A renormalized lower bound for the spin-½ XYZ chain

Each site n ∈ ℤ has a spin Sₙ of length ½ (ħ = 1), and

H = Σₙ [−SˣₙSˣₙ₊₁ − 0.5 SʸₙSʸₙ₊₁ − 0.2 SᶻₙSᶻₙ₊₁].

Bound the ground-state energy per site, e, by consistent marginals that a matrix-product tensor compresses.

Bounds are rounded outwards (lower ones down, upper ones up). Gaps come from the printed numbers.

Take the matrix-product state with A(↑) = [[7, −2], [2, 1]] and A(↓) = [[7, 2], [−2, 1]]. On the entries 11, 12, 22 of a symmetric M, its transfer map M → ΣAMAᵀ is [[98, 0, 8], [0, 6, 0], [8, 0, 2]], with leading eigenvalue 50 + 8√37 ≈ 98.66. Contracting with the fixed point [[0.924, 0], [0, 0.076]] (shown rounded) on both sides gives ⟨SˣₙSˣₙ₊₁⟩ = 0.24324, ⟨SʸₙSʸₙ₊₁⟩ = 0.04095 and ⟨SᶻₙSᶻₙ₊₁⟩ = −0.03906, so e ≤ −0.2559. Bond dimension χ = 16 gives e ≤ −0.255971. The best product state found has −0.250000, which puts the correlation energy at about 0.005971. Gaps to −0.255971, in brackets below, are fractions of that.

Minimizing the energy over density matrices of a window whose left and right marginals agree gives e ≥ −0.32501 on 2 sites (12×), −0.2622 on 3 (104%), −0.2622 on 4 (104%), −0.2570 on 5 (17%), −0.2570 on 6 (17%), −0.25618 on 7 (3.5%) and −0.25618 on 8 (3.5%), the last in 10 s.

Beyond six sites, keep only ω = (1⊗W⊗1)ρ(1⊗W⊗1)ᵀ, of side 4χ², where W sends the inner spins to the product of their matrices: ↑↑ → [[45, −16], [16, −3]], ↑↓ → [[53, 12], [12, 5]], ↓↑ → [[53, −12], [−12, 5]], ↓↓ → [[45, 16], [−16, −3]], and so on. If R and L multiply in one more spin's matrix on the right and on the left, the next length's ω′ ⪰ 0 has tr_right ω′ = (1⊗R)ω(1⊗R)ᵀ and tr_left ω′ = (L⊗1)ω(L⊗1)ᵀ. The state is also averaged over the rotation by π about z and the rotation by π about x, which the six-site ρ must respect. The true state meets all these conditions whatever the tensor, so each entry below is a lower bound on e. A column ends when it stalls, closes the gap or grows costly.

sites | side of ρ | the tensor above | a χ = 3 tensor with energy −0.255970 | a χ = 4 tensor with energy −0.255971
8 | 256 | −0.25618 (3.5%), 0.1 s | −0.25618 (3.5%), 0.4 s | −0.25618 (3.5%), 3 s
12 | 4096 | −0.25608 (1.8%), 0.2 s | −0.255985 (0.23%), 1 s | −0.255983 (0.20%), 13 s
16 | 65536 | −0.25608 (1.8%), 0.4 s | −0.255977 (0.10%), 2 s | −0.255974 (0.050%), 27 s
24 | 2²⁴ | not run | −0.255976 (0.084%), 4 s | not run
32 | 2³² | not run | −0.255976 (0.084%), 6 s | not run

Compression leaves a gap of 0.000003 at best in this table, 70 times smaller than the 0.000209 of eight full sites. A random χ = 2 tensor gives −0.25655 (9.7%) on 12 sites. Altogether −0.255974 ≤ e ≤ −0.255971. The lower bound comes from the table's entry for 16 sites and χ = 4, and the upper from the state with χ = 16, by separate certificates that are not printed.

uncertified mean | optimum on 16 sites, χ = 4 | a trial state of large χ
SˣₙSˣₙ₊₁ | 0.2432 | 0.2433
SʸₙSʸₙ₊₁ | 0.0408 | 0.0408
SᶻₙSᶻₙ₊₁ | −0.0384 | −0.0384